Certifying the spin gap of a C₁₄H₁₂ hydrocarbon with two hexagons in the Hubbard model

The molecule is C₁₄H₁₂, with the SMILES C=Cc1cccc2c(C=C)cccc12. Its 14 carbons, numbered in that order, have one π orbital each, and the 15 bonds are 1–2–…–10, 11–12–13–14, 3–14, 7–14 and 8–11. The Hamiltonian is H = −t Σ hᵢⱼ + U Σ nᵢ↑nᵢ↓, where hᵢⱼ = Σσ (c†ᵢσ cⱼσ + h.c.) hops along a bond. Here t = 1 and U = 2, so energies are in units of t.

For 14 π electrons in this finite lattice model, E(M) is the lowest energy with Sᶻ = M, that is, with total spin at least M. Is the ground state a singlet, and by what margin?

Bounds are rounded outwards (lower ones down, upper ones up). Gaps and percentages come from the rounded numbers.

The Hückel levels are ±2.4107, ±1.8624, ±1.4914, ±1.2960, ±1, ±0.7904 and ±0.4374, so 14 free electrons close a shell below a gap of 0.8748. Atom by atom, the frontier orbitals are (0.39, 0.17, −0.31, −0.25, 0.20, 0.34, −0.05, −0.31, 0.17, 0.39, −0.25, 0.20, 0.34, −0.05) at −0.4374 and (0.39, −0.17, −0.31, 0.25, 0.20, −0.34, −0.05, 0.31, 0.17, −0.39, −0.25, −0.20, 0.34, 0.05) at 0.4374. Atoms 1, 3, 5, 7, 9, 11 and 13 form one sublattice, against seven in the other, so Lieb's theorem gives S = 0, but not the size of the gap.

Free electrons have −18.58 at M = 0 and −17.70 at M = 1. With the interaction, matrix-product states of bond dimension 200 give E(0) ≤ −12.602 and E(1) ≤ −11.925.

The trial states suggest Δ = E(1) − E(0) ≈ 0.677, but a positive lower bound on Δ needs a lower bound on E(1) above −12.602. We minimize ⟨H⟩ over moments for which ⟨A†B⟩ is a positive semidefinite matrix, and verify the dual solution in interval arithmetic. The sector enters as ⟨A†Z⟩ = 0 for Z = Σnᵢ − 14 and, for M = 1, the total Sᶻ − 1. Moments are averaged over particle–hole conjugation and the twofold symmetry of H. Rung 0 draws A and B from 1, cᵢσ, nᵢ, nᵢ↑nᵢ↓, cᵢ↑cᵢ↓ and the spins Sᵢ, and each later rung adds a family, all together with adjoints, spin-rotated images and i ↔ j.

rung | added | moments | seconds | E(0) ≥ | E(1) ≥ | Δ ≥ | Δ ≤
0 | – | 231 and 399 | 0.2 | −18.577 | −17.702 | −5.100 | 6.652
1 | nᵢ↓cᵢ↑ on the 14 atoms | 301 and 539 | 0.3 | −13.141 | −12.653 | −0.051 | 1.216
2 | Sᶻᵢcⱼ↑ + S⁻ᵢcⱼ↓ on the 15 bonds | 583 and 1126 | 1.5 | −12.842 | −12.272 | 0.330 | 0.917
3 | Sᶻᵢcₖ↑ + S⁻ᵢcₖ↓ on the 20 pairs i, k two bonds apart | 1269 and 2540 | 14 | −12.760 | −12.204 | 0.398 | 0.835
4 | c†ᵢσ cⱼσ′ and cᵢσ cⱼσ′ on the 15 bonds | 1635 and 3318 | 37 | −12.750 | −12.191 | 0.411 | 0.825

Rung 2 is the first to prove Δ > 0, and the last bracket is 61% as wide as the expected gap. So the ground state is a singlet, and these bounds put every other spin at least 0.411 higher. The differences of each rung's two lower bounds, 0.488, 0.570, 0.556 and 0.559 from rung 1 on, are only estimates. At rung 2, a rotation-invariant mixture with only ⟨S²⟩ ≥ 2 has 583 moments and gives E(1) ≥ −12.842, a loss of 0.570.

Some uncertified moments at rung 4, beside the symmetry-averaged trial states', are:

moment | M = 0, optimum | M = 0, trial | M = 1, optimum | M = 1, trial
⟨Sᶻ₁⟩ | 0.000 | 0.000 | 0.176 | 0.188
⟨Sᶻ₂⟩ | 0.000 | 0.000 | 0.013 | −0.007
⟨Sᶻ₃⟩ | 0.000 | 0.000 | 0.088 | 0.109
⟨Sᶻ₄⟩ | 0.000 | 0.000 | 0.072 | 0.067
⟨Sᶻ₅⟩ | 0.000 | 0.000 | 0.030 | 0.023
⟨Sᶻ₆⟩ | 0.000 | 0.000 | 0.119 | 0.136
⟨Sᶻ₇⟩ | 0.000 | 0.000 | 0.002 | −0.015
⟨h₁₂⟩ | 1.616 | 1.647 | 1.352 | 1.379
⟨h₂₃⟩ | 0.824 | 0.788 | 1.021 | 1.022
⟨h₃₄⟩ | 1.230 | 1.261 | 0.984 | 0.927
⟨h₃,₁₄⟩ | 0.972 | 0.974 | 0.916 | 0.923
⟨h₄₅⟩ | 1.185 | 1.174 | 1.302 | 1.374
⟨h₅₆⟩ | 1.309 | 1.345 | 1.119 | 1.072
⟨h₆₇⟩ | 1.085 | 1.066 | 1.101 | 1.126
⟨h₇,₁₄⟩ | 1.018 | 1.046 | 1.015 | 1.007

For other values of U the first rungs give these lower bounds on Δ.

U | E(0) ≤ | E(1) ≤ | difference | rung 1 | rung 2 | rung 3
1 | −15.331 | −14.546 | 0.785 | 0.494 | 0.636 | 0.670
4 | −8.626 | −8.183 | 0.443 | −0.873 | −0.220 | −0.033
8 | −4.865 | −4.661 | 0.204 | −1.155 | −0.500 | −0.192
16 | −2.525 | −2.425 | 0.100 | −0.791 | −0.349 | −0.098